A lower bound worked in full for cis-difluorodiazene (FNNF) with N1–N2 at 2.4 Å, (4e, 4o)

The model geometry is planar C2v, with these bond lengths in Å: N1–F1, N2–F2 1.36; N1–N2 1.21. Angle: F1–N1–N2 115°. Dihedral: F1–N1–N2–F2 0°. From there N1–N2 is set to 2.4 Å, the pieces moving rigidly. H is the Coulomb Hamiltonian of 4 electrons in the 4 natural orbitals of a ¹A₁ CASSCF/cc-pVDZ solution, with 14 inner orbitals (6 a₁, 1 a₂, 1 b₁, 6 b₂) kept full.

Orbitals (C2v labels; main atomic weights):
1 (a₁): σ(N1–N2); N 2p 95%
2 (b₁): π(N1–N2); N 2p 95%
3 (a₂): π*(N1–N2); N 2p 95%
4 (b₂): σ*(N1–N2); N 2p 94%

With E_pq = Σ_σ a†_pσ a_qσ, and leaving out the constant energy of the nuclei and inner orbitals, H = Σ h_pq E_pq + ½ Σ (pq|rs)(E_pq E_rs − δ_qr E_ps). The integrals below, rounded to whole millihartrees (mEh), define this finite model, whose lower bounds say nothing about the continuum. Those not related to them by permutation symmetry are zero.
h₁₁ = −1650, h₂₂ = −1603, h₃₃ = −1589, h₄₄ = −1592
(11|11) = 456, (22|22) = 448, (33|33) = 462, (44|44) = 491, (11|22) = 417, (11|33) = 422, (11|44) = 470, (22|33) = 454, (22|44) = 432, (33|44) = 438
(12|12) = 17, (13|13) = 16, (14|14) = 237, (23|23) = 247, (24|24) = 18, (34|34) = 19
(12|34) = −18, (13|24) = −17, (14|23) = −208

Enclose its lowest singlet energy E by a trial state and a certificate short enough to check.

Energy bounds are rounded outwards (lower ones down, upper ones up), and floors on eigenvalues are rounded down. Gaps come from the printed energies.

The determinant Φ with occupations |2200⟩ has E₀ = 2h₁₁ + 2h₂₂ + (11|11) + (22|22) + 4(11|22) − 2(12|12) = −3968. These orthogonal functions have its spin:
E₃₂²Φ/2, with coupling to Φ (23|23) = 247, lies −2h₂₂ + 2h₃₃ − (22|22) + (33|33) − 4(11|22) + 4(11|33) + 2(12|12) − 2(13|13) = 64 above it
E₄₁²Φ/2, with coupling to Φ (14|14) = 237, lies −2h₁₁ + 2h₄₄ − (11|11) + (44|44) − 4(11|22) + 4(22|44) + 2(12|12) − 2(24|24) = 209 above it
E₃₁²E₄₂²Φ/4, with coupling to Φ 0
E₃₁E₄₂Φ, with squared norm 4 and coupling to Φ 4(13|24) − 2(14|23) = 348
On Φ and these, H − E₀ has the lower triangle [0; 247, 64; 237, 0, 209; 0, 237, 247, 273; 348, 452, 452, 348, −236]. The coefficients 1, −1.11, −0.83, 0.58, 0.25 give E ≤ −3968 − 1348.3311/3.5074 ≤ −4352.42. Full CI, which is numerically exact, gives E ≤ −4369.268, so the correlation energy E₀ − E is 401.268 mEh.

On 4 electrons, H is a sum over pairs of K = (h + h′)/3 + v, where h and h′ act on the pair's two electrons and v is their repulsion. A singlet has on average 3 singlet and 3 triplet pairs. Each costs at least K's lowest eigenvalue for its spin (the D condition). The normalized pair 11 has 2×(−1650)/3 + 456 = −644.0, and 12 has (−1650 − 1603)/3 + 417 ± 17. Here are K's blocks, as rounded lower triangles, each with a floor on its eigenvalues that was proved by exact elimination.
Singlet 11, 22, 33, 44: [−644.0; 17.0, −620.7; 16.0, 247.0, −597.3; 237.0, 18.0, 19.0, −570.3] ≥ −856.4
Singlet 12, 34: [−650.3; −225.0, −603.3] ≥ −853.1
Singlet 13, 24: [−641.7; −226.0, −615.0] ≥ −854.8
Singlet 14, 23: [−373.7; −35.0, −363.0] ≥ −403.8
Triplet 12, 34: [−684.3; 191.0, −641.3] ≥ −855.1
Triplet 13, 24: [−673.7; 190.0, −651.0] ≥ −852.7
Triplet 14, 23: [−847.7; −1.0, −857.0] ≥ −857.2
So E ≥ −3×856.4 − 3×857.2 = −5140.8, a gap of 192% of the correlation energy.

Holes give the Q condition. The full shell has the Fock elements F₁₁ = −1650 + 456 + 2×417 − 17 + 2×422 − 16 + 2×470 − 237 = 1154, F₂₂ = −1603 + 448 + 2×417 − 17 + 2×454 − 247 + 2×432 − 18 = 1169, F₃₃ = −1589 + 462 + 2×422 − 16 + 2×454 − 247 + 2×438 − 19 = 1219 and F₄₄ = −1592 + 491 + 2×470 − 237 + 2×432 − 18 + 2×438 − 19 = 1305, and the energy tr(h + F) = −1587. Its 4 holes have −F for h and the same repulsion, and form 3 singlet and 3 triplet pairs.
Singlet 11, 22, 33, 44: [−313.3; 17.0, −331.3; 16.0, 247.0, −350.7; 237.0, 18.0, 19.0, −379.0] ≥ −588.6
Singlet 12, 34: [−340.3; −225.0, −384.3] ≥ −588.5
Singlet 13, 24: [−353.0; −226.0, −374.7] ≥ −590.2
Singlet 14, 23: [−112.7; −35.0, −95.0] ≥ −140.0
Triplet 12, 34: [−374.3; 191.0, −422.3] ≥ −590.9
Triplet 13, 24: [−385.0; 190.0, −410.7] ≥ −588.3
Triplet 14, 23: [−586.7; −1.0, −589.0] ≥ −589.4
So E ≥ −1587 − 3×590.2 − 3×590.9 = −5130.3, a gap of 190%.

Subtracting squares first does better. Let γ_pq = ⟨E_pq⟩ and Γ_pq,rs = Σ_στ ⟨a†_pσ a†_qτ a_sτ a_rσ⟩ = Γ_qp,sr = Γ_rs,pq in a real state, so that ⟨H⟩ = Σ h_pq γ_pq + ½ Σ (pr|qs) Γ_pq,rs. ‖B‖² is ⟨B†B⟩ summed over any spin components.
s₁ = ‖E₁₄ − 0.87E₂₃ − 0.78E₃₂ + 0.65E₄₁‖² = 0.4225γ₁₁ + 0.6084γ₂₂ + 0.7569γ₃₃ + γ₄₄ + 1.4225Γ₁₄,₄₁ + 1.3653Γ₂₃,₃₂ + 1.3Γ₁₁,₄₄ − 2.691Γ₁₂,₄₃ − 2.754Γ₁₃,₄₂ + 1.3572Γ₂₂,₃₃
s₂ = ‖E₂₃ + 0.96E₁₄ + 0.3E₃₂ + 0.21E₄₁‖² = 0.0441γ₁₁ + 0.09γ₂₂ + γ₃₃ + 0.9216γ₄₄ + 0.9657Γ₁₄,₄₁ + 1.09Γ₂₃,₃₂ + 0.4032Γ₁₁,₄₄ + 0.996Γ₁₂,₄₃ + 2.046Γ₁₃,₄₂ + 0.6Γ₂₂,₃₃

In ⟨H⟩ − 142.3s₁ − 1.7s₂, these coefficients change:
γ₁₁: −1650 − 0.4225×142.3 − 0.0441×1.7 ≈ −1710.2
γ₂₂: −1603 − 0.6084×142.3 − 0.09×1.7 ≈ −1689.73
γ₃₃: −1589 − 0.7569×142.3 − 1.7 ≈ −1698.41
γ₄₄: −1592 − 142.3 − 0.9216×1.7 ≈ −1735.87
Γ₁₄,₄₁: 237 − 1.4225×142.3 − 0.9657×1.7 ≈ 32.94
Γ₂₃,₃₂: 247 − 1.3653×142.3 − 1.09×1.7 ≈ 50.86
Γ₁₁,₄₄: 237 − 1.3×142.3 − 0.4032×1.7 ≈ 51.32
Γ₁₂,₄₃: −416 + 2.691×142.3 − 0.996×1.7 ≈ −34.76
Γ₁₃,₄₂: −416 + 2.754×142.3 − 2.046×1.7 ≈ −27.58
Γ₂₂,₃₃: 247 − 1.3572×142.3 − 0.6×1.7 ≈ 52.85
Sharing each, unrounded, among its equal moments gives new integrals, and a new K.
Singlet 11, 22, 33, 44: [−684.13; 17.00, −678.49; 16.00, 52.85, −670.27; 51.32, 18.00, 19.00, −666.24] ≥ −728.40
Singlet 12, 34: [−699.31; −34.38, −687.76] ≥ −728.40
Singlet 13, 24: [−698.20; −31.79, −691.87] ≥ −726.99
Singlet 14, 23: [−645.75; −35.00, −624.51] ≥ −671.71
Triplet 12, 34: [−733.31; 0.38, −725.76] ≥ −733.33
Triplet 13, 24: [−730.20; −4.21, −727.87] ≥ −733.41
Triplet 14, 23: [−711.62; −1.00, −726.24] ≥ −726.32
So E ≥ −3×728.40 − 3×733.41 = −4385.43, a gap of 4.0%, and with the short trial state −4385.43 ≤ E ≤ −4352.42.

What each square buys, with the weights optimized afresh each time:
square | E ≥ with those up to it | E ≥ with all but it
s₁ | −4387.5 | −5138
s₂ | −4385.3 | −4387.5

A semidefinite program over all squares of aa, a†a† and a†a (DQG) certifies −4371.71 (a gap of 0.61%, in 0.03 s). Adding T1 and T2′, the sums of two squares of cubic operators whose three-electron terms cancel, gives −4369.357 (a gap of 0.022%, in 0.06 s).